A moment hierarchy for spins 3/2 on a polyhedron of 14 quadrilaterals and 2 hexagons

All 20 sites have spin s = 3/2. H = Σ J Sᵢ·Sⱼ over 34 bonds:
J = 1 on the path 1–2–…–20, 1–4, 1–6, 2–7, 3–8, 5–8, 5–20, 6–19, 7–10, 9–12, 11–14, 11–18, 12–17, 13–16, 15–18, 17–20
It has 1.1×10¹² states and 8 site symmetries. Enclose its ground-state energy E₀.

Bounds are rounded outwards (lower ones down, upper ones up). Gaps and percentages come from the printed bounds.

Luttinger–Tisza. As a matrix, J + diag(μ) ⪰ 0 for μ = 3 on {1,2,3,4,9,10,13,14,15,16,19,20} and 4 on {5,6,7,8,11,12,17,18}. Then H + ½Σ μSᵢ² is a sum of squares, and E₀ ≥ −½Σ μ s(s+1) = −½(12×3×3.75 + 8×4×3.75) ≥ −127.500. With s² instead, unentangled states have ⟨H⟩ ≥ −76.500.

Or split H into solvable pieces and their symmetry images, and add up the minima. S(A) sums the spins on the sites A:
  0.5 S₅·S(4,6,8,20) ≥ −0.5×(3/2)×(6 + 1) = −5.25 [8 images]
  0.5 S₁·S(2,4,6) ≥ −0.5×(3/2)×(9/2 + 1) = −4.125 [8 images]
  0.5 S₉·S(8,10,12) ≥ −0.5×(3/2)×(9/2 + 1) = −4.125; likewise S₁₀·S(7,9,11), S₁₉·S(6,18,20) and S₂₀·S(5,17,19)
Pairs in several pieces get their full J: 2×0.5 = 1 on 1–2, 1–4, 1–6, 5–6, 5–8, 5–20, 9–10 (and pairs equivalent by symmetry). So E₀ ≥ −8×5.25 − 8×4.125 − 4×4.125 = −91.5. Luttinger–Tisza's optimum would make 0.5 S₅·S(4,6,8,20) ≈ −7.5, below its minimum.

Matrix-product states of spin 0 keeping 10, 30, 100 and 300 multiplets (20 s) certify E₀ ≤ −87.298, −87.696, −87.720 and −87.720. From below, minimize ⟨H⟩ over moments that obey ⟨O†O⟩ ≥ 0 for O in a growing span of operators, and two commutator conditions that any ground state meets. Quadratics are Sᵢ·Sⱼ, Sᵢ×Sⱼ and the symmetric traceless tensors SᵢᵃSⱼᵇ (also with i = j). Gaps are relative to the best trial energy, −87.720:
  the identity and the 20 spins, which is Luttinger–Tisza with the best μ (33 moments, <0.1 s): E₀ ≥ −127.500, gap 45%
  + quadratics on the 34 bonds (385 moments, 0.3 s): E₀ ≥ −88.920, gap 1.4%
  + quadratics on 86 pairs within distance 2 (1331 moments, 3 s): E₀ ≥ −88.261, gap 0.62%
  + quadratics on all 190 pairs (2434 moments, 19 s): E₀ ≥ −88.035, gap 0.36%
  + ⟨[H, Sᵢ·Sⱼ×Sₖ]⟩ = 0 (2434 moments, 14 s): E₀ ≥ −88.031, gap 0.35%
  + ⟨[O†, [H, O]]⟩ ≥ 0 (2434 moments, 39 s): E₀ ≥ −87.955, gap 0.27%
So −4.3978 ≤ E₀/20 ≤ −4.3860. Entanglement gains at least −76.5 + 87.72 = 11.22, and the enclosure's width, 0.235, is 2.1% of that.

The quadratics gain 39.465 in reaching −88.035. That bound falls to −91.110 (8% of the gain lost) without Sᵢ·Sⱼ, falls to −107.619 (50% of the gain lost) without Sᵢ×Sⱼ and barely changes without the tensors.

Uncertified mean ⟨Sᵢ·Sⱼ⟩ in the last relaxation (trial state in brackets), for 54 of the 190 pairs:
  distance 1: −2.70 (−2.69) on 4 pairs like 1–2, −2.71 (−2.70) on 4 pairs like 1–4, −2.56 (−2.56) on 8 pairs like 1–6, −2.53 (−2.52) on 4 pairs like 5–6, −2.49 (−2.48) on 4 pairs like 5–8, −2.53 (−2.52) on 8 pairs like 5–20, −2.76 (−2.73) on 2 pairs like 9–10
  distance 2: 2.18 (2.18) on 4 pairs like 1–3
  distance 3: −2.07 (−2.09) on 8 pairs like 1–8
  distance 4: 1.86 (1.89) on 8 pairs like 1–9
The pieces' gap of 4.3% arises as the trial state's unrounded correlations give 0.5 S₅·S(4,6,8,20) ≈ −5.04 against −5.25, 0.5 S₁·S(2,4,6) ≈ −3.98 against −4.125 and 0.5 S₉·S(8,10,12) ≈ −3.89 against −4.125.

With ⟨H⟩ at most the trial energy, quadratics and commutators certify that in any ground state ⟨Sᵢ·Sⱼ⟩, averaged over the 4 pairs like 5–8, is in [−2.56, −2.37], below the unentangled limit −2.25. Likewise S(S+1) ≤ 1.6, so the total spin is 0. As no loop is frustrated, Lieb–Mattis agrees.